# Selected configuration interaction with a rigorous bound on everything left out: one C–H σ bond and one C–O σ bond of 1,2-dioxetane

1,2-dioxetane (C₂H₄O₂, SMILES C1COO1, with its heavy atoms numbered from the left). Bond lengths in Å: C1–O4 1.44; C1–H5 1.09. We keep 4 electrons in 4 localized RHF/6-31G* orbitals, and freeze the other 28. Filled in the mean field: 1 = σ(C1–O4), 2 = σ(C1–H5). Empty: 3 = σ*(C1–O4), 4 = σ*(C1–H5). The exchange integrals (pq|pq) listed below are rounded up, to keep the repulsion positive.

H = Σ h_pq E_pq + ½ Σ (pq|rs) (E_pq E_rs − δ_qr E_ps), where E_pq = a†_p↑ a_q↑ + a†_p↓ a_q↓. It is defined by these rounded integrals, in units of 5 millihartree, with h_pq = h_qp and (pq|rs) = (qp|rs) = (rs|pq). Any others are zero.
h11 = −510, h22 = −436, h33 = −310, h44 = −258, h12 = −21, h13 = −10, h14 = −6, h23 = −15, h24 = −34, h34 = −9
(11|11) = 166, (11|22) = 77, (11|33) = 136, (11|44) = 79, (22|22) = 141, (22|33) = 89, (22|44) = 129, (33|33) = 129, (33|44) = 90, (44|44) = 127
(12|12) = 3, (13|13) = 36, (14|14) = 3, (23|23) = 6, (24|24) = 32, (34|34) = 6
(11|12) = 3, (11|13) = −21, (11|14) = −1, (11|23) = 8, (11|24) = 17, (11|34) = 4, (22|12) = 2, (22|13) = 17, (22|14) = 4, (22|23) = 1, (22|24) = 1, (22|34) = 2, (33|12) = 2, (33|13) = −4, (33|23) = 5, (33|24) = 22, (33|34) = 1, (44|12) = 1, (44|13) = 17, (44|14) = 3, (44|24) = −1, (44|34) = 1
(12|13) = 2, (12|14) = 2, (12|23) = 3, (12|24) = 2, (12|34) = 3, (13|14) = 2, (13|23) = −1, (13|24) = 7, (13|34) = −1, (14|23) = 2, (14|24) = −1, (14|34) = 3, (23|24) = 1, (23|34) = 4, (24|34) = −1

Proved bounds are rounded outwards, and the gaps between them come from the printed numbers. Means, estimates and other approximate numbers below are rounded one at a time, so a list of them can miss its exact total in the last digit, and one that shows as zero may just be small.

Let E be the lowest energy of 4 electrons with total spin 0. Diagonalizing H among a few configurations gives an upper bound, and second-order perturbation theory estimates what the others add. The aim is to turn that estimate into a lower bound, without using any matrix element between two of the others. Write n1 = E_11, T12 = E_12 + E_21 and so on.

## A cheap bound that depends only on the occupations

Let δn = n − (2, 2, 0, 0), and let X_pq be δn_p for p = q and T_pq for p < q. Let W = ½ Σ (pq|rs) X_pq X_rs, summed over p ≤ q and r ≤ s. Then H − W is a one-electron operator, which is h plus the mean field's Hartree potential, less its Hartree energy and the self-interaction ½ Σ (pr|rq) E_pq:
H − W = −1360 − 128 δn1 − 91 δn2 + 51.5 δn3 + 74 δn4 − 12.5 T12 − 8.5 T13 − 1.5 T14 − 0.5 T23 − T24 + 0.5 T34
Completing the square on each T in W leaves a screened repulsion between the δn alone. Rounded, with its diagonal lowered until an exact Cholesky factorization shows that W − W′ is a sum of squares, it is
W′ = 65 δn1² + 64 δn2² + 53.5 δn3² + 57.5 δn4² + 88 δn1 δn2 + 114 δn1 δn3 + 92 δn1 δn4 + 91 δn2 δn3 + 118 δn2 δn4 + 94 δn3 δn4
Squaring a_p ± a_q and its adjoint shows that ±T_pq is at most n_p + n_q, at most 4 − n_p − n_q, and so at most 2. Bound each T in H − W by the first of these if the mean field puts fewer than two electrons in p and q, by the second if it puts more, and otherwise by 2. Then H ≥ M, where
M = −1383 − 115.5 δn1 − 78.5 δn2 + 51 δn3 + 73.5 δn4 + W′

From here on, write the occupations in a row, and measure energies from that of the mean-field determinant 2200, which is −1283. M is −100 there, so it is a poor bound by itself. But it is positive for most occupations, and only one of the 19 ways to occupy the orbitals with this spin has M ≤ 0:
2200: −100

## Completing the square on the coupling

Let P project on some chosen occupations, with all their spin couplings, and Q on the rest. Take an energy L below the M of all the rest, and let D = Q (M − L) Q and C = Q H P. Then
H − L = (D + C)† D⁻¹ (D + C) + Q (H − M) Q + [P (H − L) P − C† D⁻¹ C].
The first two terms are nonnegative, so E ≥ L whenever the small matrix in brackets is. That matrix is second-order perturbation theory, with M in its denominators in place of the true energies. In each round below, the matrix in brackets was checked to be positive in exact arithmetic, and the upper bound, which is the lowest eigenvalue of PHP rounded up, was checked too. We stop if the two bounds differ by less than 1 millihartree plus 12% of the upper bound's size. Start with P as the occupations just listed.

## Round 1

P has one state. The upper bound is 0.00, and the highest L that works is −10.36. The lowest eigenvector x of the matrix in brackets has its main weights of about 1.00 on 2200.
For the main occupations outside P, the table shows the length v of the part of Hx that has them, the mean energy H̄ of that part, and how much it lowers the energy of x in perturbation theory and in the bound. The table has up to ten of them, those for which its last column is largest.

| occupations | v | H̄ | M | v²/(H̄ − L) | v²/(M − L) |
| --- | --- | --- | --- | --- | --- |
| 2101 | 1.41 | 202.0 | 55.5 | 0.01 | 0.03 |
| 2020 | 6.00 | 410.0 | 265 | 0.09 | 0.13 |
| 2011 | 1.41 | 348.0 | 224.5 | 0.01 | 0.01 |
| 2002 | 32.00 | 350.0 | 218 | 2.84 | 4.48 |
| 1201 | 1.41 | 243.0 | 119.5 | 0.01 | 0.02 |
| 1120 | 1.41 | 334.0 | 217 | 0.01 | 0.01 |
| 1111 | 12.49 | 418.9 | 225.5 | 0.36 | 0.66 |
| 0220 | 36.00 | 405.0 | 251 | 3.12 | 4.96 |
| 0211 | 2.83 | 478.0 | 308.5 | 0.02 | 0.03 |
| 0202 | 3.00 | 615.0 | 400 | 0.01 | 0.02 |

Summed over everything outside P, with unrounded values, the energy of x is lowered by about 6.48 in perturbation theory and by 10.35 in the bound.
In the table, the difference is largest for 2002 and 0220, so move those into P.

## Round 2

P has three states. The upper bound is −6.02, and the highest L that works is −6.94. The lowest eigenvector x of the matrix in brackets has its main weights of about 0.98 on 2200.

Summed over everything outside P, with unrounded values, the energy of x is lowered by about 0.52 in perturbation theory and by 0.90 in the bound.
The two bounds are now close, so stop here.

## Result

So −1289.94 ≤ E ≤ −1289.02 is proved for this Hamiltonian. The window is 0.92 wide (about 4.6 millihartree), against the 6.02 by which the upper bound lies below the mean-field determinant. Diagonalizing in floating point gives E ≈ −1289.56, which isn't part of the proof.

# The same method for one C–H σ bond and one C–O σ bond of 1,2-dioxetane with its C1–O4 bond stretched to 2.20 Å

1,2-dioxetane (C₂H₄O₂, SMILES C1COO1, with its heavy atoms numbered from the left), with its C1–O4 bond stretched from 1.44 to 2.20 Å. Bond lengths in Å: C1–H5 1.08. We keep 4 electrons in 4 localized RHF/6-31G* orbitals, and freeze the other 28. Filled in the mean field: 1 = σ(C1–O4), 2 = σ(C1–H5). Empty: 3 = σ*(C1–O4), 4 = σ*(C1–H5). The exchange integrals (pq|pq) listed below are rounded up, to keep the repulsion positive.

H = Σ h_pq E_pq + ½ Σ (pq|rs) (E_pq E_rs − δ_qr E_ps), where E_pq = a†_p↑ a_q↑ + a†_p↓ a_q↓. It is defined by these rounded integrals, in units of 5 millihartree, with h_pq = h_qp and (pq|rs) = (qp|rs) = (rs|pq). Any others are zero.
h11 = −333, h22 = −415, h33 = −303, h44 = −225, h12 = −9, h13 = −9, h14 = −2, h23 = −11, h24 = −15, h34 = −4
(11|11) = 127, (11|22) = 57, (11|33) = 84, (11|44) = 55, (22|22) = 144, (22|33) = 93, (22|44) = 130, (33|33) = 108, (33|44) = 88, (44|44) = 130
(12|12) = 2, (13|13) = 27, (14|14) = 1, (23|23) = 8, (24|24) = 32, (34|34) = 5
(11|12) = 2, (11|13) = −28, (11|23) = 5, (11|24) = 7, (11|34) = 3, (22|13) = 20, (22|14) = 1, (22|23) = 1, (22|24) = 3, (22|34) = 1, (33|12) = 1, (33|13) = 11, (33|14) = 1, (33|23) = 2, (33|24) = 21, (33|34) = 1, (44|13) = 19, (44|14) = 1, (44|23) = 1, (44|24) = −4
(12|14) = 1, (12|23) = 3, (12|34) = 2, (13|14) = 1, (13|24) = 7, (14|23) = 2, (14|24) = −1, (14|34) = 2, (23|34) = 5

Let E be the lowest energy of 4 electrons with total spin 0.

## A cheap bound that depends only on the occupations

Let δn = n − (2, 2, 0, 0), and let X_pq be δn_p for p = q and T_pq for p < q. Let W = ½ Σ (pq|rs) X_pq X_rs, summed over p ≤ q and r ≤ s. Then H − W is a one-electron operator, which is h plus the mean field's Hartree potential, less its Hartree energy and the self-interaction ½ Σ (pr|rq) E_pq:
H − W = −1069 − 43.5 δn1 − 106 δn2 − 23 δn3 + 61 δn4 − 5.5 T12 − 19 T13 − 0.5 T14 − 0.5 T23 + 2.5 T24 + 3 T34
Completing the square on each T in W leaves a screened repulsion between the δn alone. Rounded, with its diagonal lowered until an exact Cholesky factorization shows that W − W′ is a sum of squares, it is
W′ = 42.5 δn1² + 63.5 δn2² + 39.5 δn3² + 56.5 δn4² + 79 δn1 δn2 + 80 δn1 δn3 + 78 δn1 δn4 + 88 δn2 δn3 + 115 δn2 δn4 + 85 δn3 δn4
Squaring a_p ± a_q and its adjoint shows that ±T_pq is at most n_p + n_q, at most 4 − n_p − n_q, and so at most 2. Bound each T in H − W by the first of these if the mean field puts fewer than two electrons in p and q, by the second if it puts more, and otherwise by 2. Then H ≥ M, where
M = −1114 − 38 δn1 − 100.5 δn2 − 26 δn3 + 58 δn4 + W′

From here on, write the occupations in a row, and measure energies from that of the mean-field determinant 2200, which is −1001. M is −113 there, so it is a poor bound by itself. But it is positive for most occupations, and only five of the 19 ways to occupy the orbitals with this spin have M ≤ 0:
2200: −113, 2110: −23.5, 1210: −99, 1120: −19.5, 0220: −81

## Completing the square on the coupling

In each round below, the matrix in brackets was checked to be positive in exact arithmetic, and the upper bound, which is the lowest eigenvalue of PHP rounded up, was checked too. Start with P as the occupations just listed.

## Round 1

P has five states. The upper bound is −5.15, and the highest L that works is −12.62. The lowest eigenvector x of the matrix in brackets has its main weights of about 0.94 on 2200, 0.02 on 1210 and 0.04 on 0220.

| occupations | v | H̄ | M | v²/(H̄ − L) | v²/(M − L) |
| --- | --- | --- | --- | --- | --- |
| 2101 | 3.24 | 205.0 | 50.5 | 0.05 | 0.17 |
| 2020 | 6.83 | 246.0 | 96 | 0.18 | 0.43 |
| 2002 | 30.99 | 360.0 | 224 | 2.58 | 4.06 |
| 1201 | 0.40 | 153.0 | 4 | 0.00 | 0.01 |
| 1111 | 13.08 | 268.0 | 62.5 | 0.61 | 2.28 |
| 1102 | 1.28 | 329.0 | 166.5 | 0.00 | 0.01 |
| 1012 | 4.99 | 436.0 | 234 | 0.06 | 0.10 |
| 0211 | 1.76 | 286.0 | 30 | 0.01 | 0.07 |
| 0121 | 4.97 | 374.0 | 78.5 | 0.06 | 0.27 |
| 0022 | 6.15 | 525.0 | 248 | 0.07 | 0.15 |

Summed over everything outside P, with unrounded values, the energy of x is lowered by about 3.62 in perturbation theory and by 7.54 in the bound.
In the table, the difference is largest for 2002 and 1111, so move those into P.

## Round 2

P has eight states. The upper bound is −8.32, and the highest L that works is −10.13. The lowest eigenvector x of the matrix in brackets has its main weights of about 0.93 on 2200, 0.02 on 1210 and 0.04 on 0220.

| occupations | v | H̄ | M | v²/(H̄ − L) | v²/(M − L) |
| --- | --- | --- | --- | --- | --- |
| 2101 | 3.84 | 205.0 | 50.5 | 0.07 | 0.24 |
| 2020 | 6.63 | 246.0 | 96 | 0.17 | 0.41 |
| 2011 | 0.58 | 277.0 | 149 | 0.00 | 0.00 |
| 1201 | 0.36 | 153.0 | 4 | 0.00 | 0.01 |
| 1102 | 1.99 | 329.0 | 166.5 | 0.01 | 0.02 |
| 1021 | 0.64 | 313.0 | 151 | 0.00 | 0.00 |
| 1012 | 4.27 | 436.0 | 234 | 0.04 | 0.07 |
| 0211 | 1.24 | 286.0 | 30 | 0.01 | 0.04 |
| 0121 | 8.75 | 374.0 | 78.5 | 0.20 | 0.86 |
| 0022 | 9.67 | 525.0 | 248 | 0.17 | 0.36 |

Summed over everything outside P, with unrounded values, the energy of x is lowered by about 0.68 in perturbation theory and by 2.03 in the bound.
In the table, the difference is largest for 2101, 2020, 0121 and 0022, so move those into P.

## Round 3

P has twelve states. The upper bound is −8.84, and the highest L that works is −9.04. The lowest eigenvector x of the matrix in brackets has its main weights of about 0.93 on 2200, 0.02 on 1210 and 0.04 on 0220.

Summed over everything outside P, with unrounded values, the energy of x is lowered by about 0.09 in perturbation theory and by 0.21 in the bound.
The two bounds are now close, so stop here.

## Result

So −1010.04 ≤ E ≤ −1009.84 is proved for this Hamiltonian. The window is 0.20 wide (about 1.0 millihartree), against the 8.84 by which the upper bound lies below the mean-field determinant. Diagonalizing in floating point gives E ≈ −1009.92, which isn't part of the proof.

# The same method for 6 electrons in 5 orbitals of triplet methylnitrene

Triplet methylnitrene (CH₃N, SMILES C[N]). Its heavy atoms lie along y. Bond lengths in Å: C–H5 1.10. We keep 6 electrons in 5 localized ROHF/6-31G* orbitals of the triplet, and freeze the other 10. Filled in the mean field: 1 = sp(N), 2 = σ(C–H5). Half filled: 3 = px(N), 4 = pz(N). Empty: 5 = σ*(C–H5). The exchange integrals (pq|pq) listed below are rounded up, to keep the repulsion positive.

H = Σ h_pq E_pq + ½ Σ (pq|rs) (E_pq E_rs − δ_qr E_ps), where E_pq = a†_p↑ a_q↑ + a†_p↓ a_q↓. It is defined by these rounded integrals, in millihartree, with h_pq = h_qp and (pq|rs) = (qp|rs) = (rs|pq). Any others are zero.
h11 = −3113, h22 = −2473, h33 = −2787, h44 = −2773, h55 = −1588, h12 = 15, h13 = −25, h15 = −11, h23 = −162, h25 = −136, h35 = 106
(11|11) = 755, (11|22) = 259, (11|33) = 621, (11|44) = 621, (11|55) = 261, (22|22) = 669, (22|33) = 315, (22|44) = 296, (22|55) = 620, (33|33) = 653, (33|44) = 589, (33|55) = 313, (44|44) = 653, (44|55) = 296, (55|55) = 623
(12|12) = 3, (13|13) = 99, (14|14) = 99, (15|15) = 5, (23|23) = 27, (24|24) = 2, (25|25) = 150, (34|34) = 33, (35|35) = 20, (45|45) = 2
(11|12) = 4, (11|15) = 13, (11|23) = 60, (11|25) = 25, (11|35) = −63, (22|12) = −8, (22|13) = 13, (22|15) = −9, (22|23) = −63, (22|25) = 8, (22|35) = 33, (33|12) = −1, (33|13) = −1, (33|15) = 7, (33|23) = 62, (33|25) = 28, (33|35) = −56, (44|12) = −1, (44|13) = 1, (44|15) = 7, (44|23) = 55, (44|25) = 38, (44|35) = −50, (55|12) = −7, (55|13) = 8, (55|15) = −6, (55|23) = −56, (55|25) = 1, (55|35) = 35
(12|13) = 12, (12|15) = −1, (12|23) = 1, (12|25) = −3, (12|35) = −1, (13|15) = −18, (13|23) = −2, (13|25) = −4, (13|35) = 1, (14|24) = −1, (14|34) = 1, (14|45) = 1, (15|23) = 2, (15|25) = −1, (15|35) = −2, (23|25) = 20, (23|35) = −18, (24|34) = 5, (25|35) = −30, (34|45) = −4

Let E be the lowest energy of 6 electrons with total spin 1.

## A cheap bound that depends only on the occupations

Let δn = n − (2, 2, 1, 1, 0), and let X_pq be δn_p for p = q and T_pq for p < q. Let W = ½ Σ (pq|rs) X_pq X_rs, summed over p ≤ q and r ≤ s. Then H − W is a one-electron operator, which is h plus the mean field's Hartree potential, less its Hartree energy and the self-interaction ½ Σ (pr|rq) E_pq:
H − W = −10522.5 − 323.5 δn1 − 431.5 δn2 − 89 δn3 − 91.5 δn4 + 383 δn5 + 9 T12 + 1.5 T13 + 8 T15 − 44 T23 + T25 − 48.5 T35
Completing the square on each T in W leaves a screened repulsion between the δn alone. Rounded, with its diagonal lowered until an exact Cholesky factorization shows that W − W′ is a sum of squares, it is
W′ = 229.5 δn1² + 235 δn2² + 205 δn3² + 226.5 δn4² + 233.5 δn5² + 373 δn1 δn2 + 367 δn1 δn3 + 392 δn1 δn4 + 373 δn1 δn5 + 425 δn2 δn3 + 386 δn2 δn4 + 449 δn2 δn5 + 373 δn3 δn4 + 421 δn3 δn5 + 381 δn4 δn5
Squaring a_p ± a_q and its adjoint shows that ±T_pq is at most n_p + n_q, at most 4 − n_p − n_q, and so at most 2. Bound each T in H − W by the first of these if the mean field puts fewer than two electrons in p and q, by the second if it puts more, and otherwise by 2. Then H ≥ M, where
M = −10634.5 − 313 δn1 − 378.5 δn2 − 92 δn3 − 91.5 δn4 + 334.5 δn5 + W′

From here on, write the occupations in a row, and measure energies from that of the mean-field determinant 22110, which is −10243. M is −391.5 there, so it is a poor bound by itself. But it is positive for most occupations, and only five of the 35 ways to occupy the orbitals with this spin have M ≤ 0:
22110: −391.5, 21210: −90, 21120: −29, 12210: −103, 12120: −106

## Completing the square on the coupling

In each round below, the matrix in brackets was checked to be positive in exact arithmetic, and the upper bound, which is the lowest eigenvalue of PHP rounded up, was checked too. Start with P as the occupations just listed.

## Round 1

P has five states. The upper bound is 0.0, and the highest L that works is −23.5. The lowest eigenvector x of the matrix in brackets has its main weights of about 1.00 on 22110.

| occupations | v | H̄ | M | v²/(H̄ − L) | v²/(M − L) |
| --- | --- | --- | --- | --- | --- |
| 22011 | 2.1 | 798 | 52.5 | 0.0 | 0.1 |
| 21111 | 23.0 | 760 | 341 | 0.7 | 1.5 |
| 21012 | 29.9 | 1639 | 807 | 0.5 | 1.1 |
| 20211 | 20.2 | 1481 | 659.5 | 0.3 | 0.6 |
| 20112 | 149.8 | 1731 | 1112.5 | 12.8 | 19.8 |
| 12111 | 2.0 | 1164 | 346 | 0.0 | 0.0 |
| 12012 | 2.0 | 2441 | 830 | 0.0 | 0.0 |
| 11211 | 7.6 | 1245 | 625.5 | 0.0 | 0.1 |
| 02211 | 18.0 | 1615 | 774.5 | 0.2 | 0.4 |
| 02112 | 5.0 | 2978 | 1263.5 | 0.0 | 0.0 |

Summed over everything outside P, with unrounded values, the energy of x is lowered by about 14.5 in perturbation theory and by 23.5 in the bound.
In the table, the difference is largest for 20112, so move that into P.

## Round 2

P has six states. The upper bound is −12.9, and the highest L that works is −17.8. The lowest eigenvector x of the matrix in brackets has its main weights of about 0.99 on 22110.

| occupations | v | H̄ | M | v²/(H̄ − L) | v²/(M − L) |
| --- | --- | --- | --- | --- | --- |
| 22011 | 0.4 | 798 | 52.5 | 0.0 | 0.0 |
| 21111 | 25.1 | 758 | 341 | 0.8 | 1.8 |
| 21012 | 37.4 | 1639 | 807 | 0.8 | 1.7 |
| 20211 | 26.7 | 1481 | 659.5 | 0.5 | 1.1 |
| 12111 | 2.0 | 1207 | 346 | 0.0 | 0.0 |
| 12012 | 2.1 | 2441 | 830 | 0.0 | 0.0 |
| 11211 | 7.1 | 1243 | 625.5 | 0.0 | 0.1 |
| 02211 | 17.9 | 1615 | 774.5 | 0.2 | 0.4 |
| 02112 | 4.7 | 2978 | 1263.5 | 0.0 | 0.0 |
| 01212 | 1.0 | 2457 | 1521 | 0.0 | 0.0 |

Summed over everything outside P, with unrounded values, the energy of x is lowered by about 2.4 in perturbation theory and by 5.0 in the bound.
In the table, the difference is largest for 21111, 21012, 20211 and 02211, so move those into P.

## Round 3

P has twelve states. The upper bound is −15.0, and the highest L that works is −16.5. The lowest eigenvector x of the matrix in brackets has its main weights of about 0.99 on 22110.

Summed over everything outside P, with unrounded values, the energy of x is lowered by about 0.3 in perturbation theory and by 2.9 in the bound.
The two bounds are now close, so stop here.

## Result

So −10259.5 ≤ E ≤ −10258.0 is proved for this Hamiltonian. The window is 1.5 millihartree wide, against the 15 by which the upper bound lies below the mean-field determinant. Diagonalizing in floating point gives E ≈ −10258.2, which isn't part of the proof.